Moment hierarchy for the spin-1/2 Heisenberg model on a four-coordinated tetragonal net, J = (1, 1, 1)

Spins 1/2 sit on an infinite four-coordinated tetragonal net. Its 3D cell has eight sites (A1 to A8), and A3(−1,0,0) is A3 shifted by (−1,0,0) cells. Each cell's 16 bonds form three symmetry classes:
class 1, J₁ = 1: A1–A3, A2–A5, A4–A6, A7–A8 (making dimers)
class 2, J₂ = 1: A1–A3(−1,0,0), A1–A3(0,−1,0), A2–A5(1,0,0), A2–A5(0,−1,0), A4–A6(1,0,0), A4–A6(0,−1,0), A7–A8(1,0,0), A7–A8(0,1,0) (making chains)
class 3, J₃ = 1: A1–A2, A3–A4, A5–A8(0,0,1), A6–A7 (making dimers)
H = Σ J Sᵢ·Sⱼ counts each bond once, with ħ = 1. Bound the ground-state energy per site, e.

Bounds and proved ranges are rounded outwards (lower ends down, upper ends up), and a tiny safety margin can shift even round values. Gaps and percentages come from the printed numbers.

Let c₁, c₂, c₃ be the means of ⟨S·S⟩ over each class. Then e = 0.5 c₁ + c₂ + 0.5 c₃. Squares give a first bound. Their four-spin terms cancel by S×S = iS, and an unbonded pair is given its extreme S·S.
Let S be A1's spin, and L₁ the spin of A3, L₂ the sum over A3(−1,0,0), A3(0,−1,0) and L₃ the spin of A2. For U = −3S − 0.5 L₁ − 0.5 L₂ − 0.5 L₃ + iS×(L₁ + L₂ + L₃) and V = 1.5 + S·(L₁ + L₂ + L₃),
  0 ≤ U†·U + V² = 9 + 10S·L₁ + 10S·L₂ + 10S·L₃ + L₁² + 2L₁·L₂ + 2L₁·L₃ + L₂² + 2L₂·L₃ + L₃².
On average S·L₁ = c₁, S·L₂ = 2c₂, S·L₃ = c₃, L₁² = 0.75, L₁·L₂ ≤ 0.5, L₁·L₃ ≤ 0.25, L₂² ≤ 2, L₂·L₃ ≤ 0.5 and L₃² = 0.75, so 10c₁ + 20c₂ + 10c₃ ≥ −15.
Multiplying by 0.05 gives e ≥ −0.7500.

Any state bounds e from above. These repeat a unit along the given cell vectors, perhaps with commuting or disjoint gates on top, so that interval arithmetic can evaluate them on the infinite lattice.
optimized unit | repeated by | e ≤
eight unentangled spins | (1,0,0) (0,1,0) (0,0,1) | −0.5 + 10⁻⁶
eight spins with 16 commuting gates exp(−iθSᶻSᶻ), one a bond, in local axes | (1,0,0) (0,1,0) (0,0,1) | −0.6394
two 12-site clusters | (1,2,0) (1,−1,0) (0,1,1) | −0.5922
two 12-site clusters joined by six 4-site gates | (1,2,0) (1,−1,0) (0,1,1) | −0.6447

The matrix ⟨P†Q⟩ over any list of operators is positive semidefinite in every state. A ground state averaged over symmetries keeps its energy, so entries can be equated under translations and 8 point operations, and many vanish or coincide by spin symmetries and time reversal. Optimizing over the remaining entries, or moments, is a semidefinite program, whose dual certificate is verified in interval arithmetic. The list is centred on A1, with 1 included, and reach is the sum of an operator's sites' distances from the centre, in bonds. For example, with A1, A3, A3(−1,0,0) as sites 0 to 2, the matrix's real part, summed over components, includes
P \ Q | S₀ | S₁ | S₂ | iS₀×S₁ | iS₀×S₂
S₀ | 3/4 | c₁ | c₂ | −c₁ | −c₂
S₁ | c₁ | 3/4 | ⟨S₁·S₂⟩ | c₁ | 0
S₂ | c₂ | ⟨S₁·S₂⟩ | 3/4 | 0 | c₂
iS₀×S₁ | −c₁ | c₁ | 0 | 3/8 − (1/2)c₁ | (1/2)⟨S₁·S₂⟩
iS₀×S₂ | −c₂ | 0 | c₂ | (1/2)⟨S₁·S₂⟩ | 3/8 − (1/2)c₂

rung | operators added (how many) | moments | e ≥ | relative gap to −0.6447 | uncertified c₁, c₂, c₃ | seconds
1 | Sᵢ to reach 1 (5) | 9 | −1.5001 | 133% | −0.75, −0.75, −0.75 | <0.1
2 | Sᵢ to reach 3 (44) | 156 | −1.5001 | 133% | −0.75, −0.75, −0.75 | <0.1
3 | Sᵢ·Sⱼ on bonds to reach 3 (16) | 229 | −1.0001 | 55% | −0.50, −0.50, −0.50 | <0.1
4 | Sᵢ×Sⱼ on bonds to reach 3 (16) | 375 | −0.7065 | 9.6% | −0.35, −0.35, −0.35 | 0.1
5 | rank-2 SᵢSⱼ on bonds to reach 3 (16) | 375 | −0.7065 | 9.6% | −0.35, −0.35, −0.35 | 0.1
6 | products of spins two steps apart to reach 2 (54) | 903 | −0.6923 | 7.4% | −0.35, −0.35, −0.35 | 0.5
7 | three-spin products to reach 2 (24) | 1092 | −0.6903 | 7.1% | −0.35, −0.35, −0.35 | 0.7
8 | Sᵢ to reach 4 (94); Sᵢ×Sⱼ on bonds to reach 5 (52); three-spin products to reach 3 (72) | 4399 | −0.6814 | 5.7% | −0.34, −0.34, −0.34 | 26
Rank 2 is the symmetric traceless part of the tensor product, and pairs two steps apart get all three products. Three-spin products live on connected triples, as Sᵢ(Sⱼ·Sₖ) and Sᵢ·(Sⱼ×Sₖ). The levels of a three-arm star require 2c₂ + c₃ ≥ −1.25, but rungs 1, 2 and 3 have −2.25, −2.25 and −1.50. Rung 4 has −1.05.

Starting from rung 7's −0.6903, each group of operators is either dropped or extended by one shell, and the extensions' gains were used to choose rung 8:
operators | e ≥ if dropped | next reach (how many) | moments | e ≥ if extended
Sᵢ | −0.7163 | 4 (94) | 2190 | −0.6886
Sᵢ·Sⱼ on bonds | −0.6912 | 5 (52) | 1709 | −0.6902
Sᵢ×Sⱼ on bonds | −0.7082 | 5 (52) | 2326 | −0.6875
rank-2 SᵢSⱼ on bonds | −0.6903 | 5 (52) | 2943 | −0.6903
products of spins two steps apart | −0.7022 | not run | – | –
three-spin products | −0.6923 | 3 (72) | 1662 | −0.6881
Dropping Sᵢ costs most, 0.026 or 57% of that rung's gap. Of the extensions that were run, that of Sᵢ×Sⱼ on bonds gains most, 0.0028 or 6.1% of that rung's gap. Adding Sᵢ·Sⱼ on bonds gained 0.5 at first, but only 0.0009 of that is lost by dropping them now.

Rung 8 raises the −0.7500 worked out above to −0.6814, with a separate certificate that isn't printed. So −0.6814 ≤ e ≤ −0.6447, which is 0.1447 to 0.1814 below the unentangled state's −0.5. Quantum Monte Carlo on 2048 sites at temperature 1/40 gives an uncertified −0.6553 ± 0.0001, 71% of the way from the lower bound to the upper. Minimizing and maximizing a mean under rung 7 and e ≤ −0.6447 bounds it too.
symmetry-averaged mean | rung 8, uncertified | best trial state | proved range
c₁ | −0.342 | −0.315 | −0.533 to −0.135
c₂ | −0.340 | −0.322 | −0.436 to −0.208
c₃ | −0.340 | −0.330 | −0.533 to −0.135
S·S on A1–A1(1,0,0) (2 steps) | 0.192 | not run | 0.036 to 0.247
S·S on A1–A1(0,1,0) (2 steps) | 0.192 | not run | 0.035 to 0.247
S·S on A1–A3(−1,−1,0) (3 steps) | −0.193 | not run | −0.383 to 0.087
S·S on A1–A2(1,0,0) (3 steps) | −0.192 | not run | not run
S·S on A1–A4(−1,−1,0) (4 steps) | 0.187 | not run | not run

At other values of J₂, rung 7 and a state with commuting gates, its repeating unit and angles chosen afresh for each row, give these bounds, beside the rung's uncertified means:
J₂ | e ≥ | e ≤ | relative gap | c₁ | c₂ | c₃ | S·S on A1–A1(1,0,0)
0.25 | −0.4929 | −0.4439 | 11% | −0.45 | −0.16 | −0.45 | 0.12
0.5 | −0.5415 | −0.4973 | 8.9% | −0.42 | −0.24 | −0.42 | 0.16
0.75 | −0.6092 | −0.5634 | 8.1% | −0.38 | −0.30 | −0.38 | 0.19
1.25 | −0.7806 | −0.7224 | 8.1% | −0.31 | −0.38 | −0.31 | 0.19
1.5 | −0.8773 | −0.8102 | 8.3% | −0.28 | −0.40 | −0.28 | 0.18
2 | −1.0830 | −0.9947 | 8.9% | −0.24 | −0.42 | −0.24 | 0.16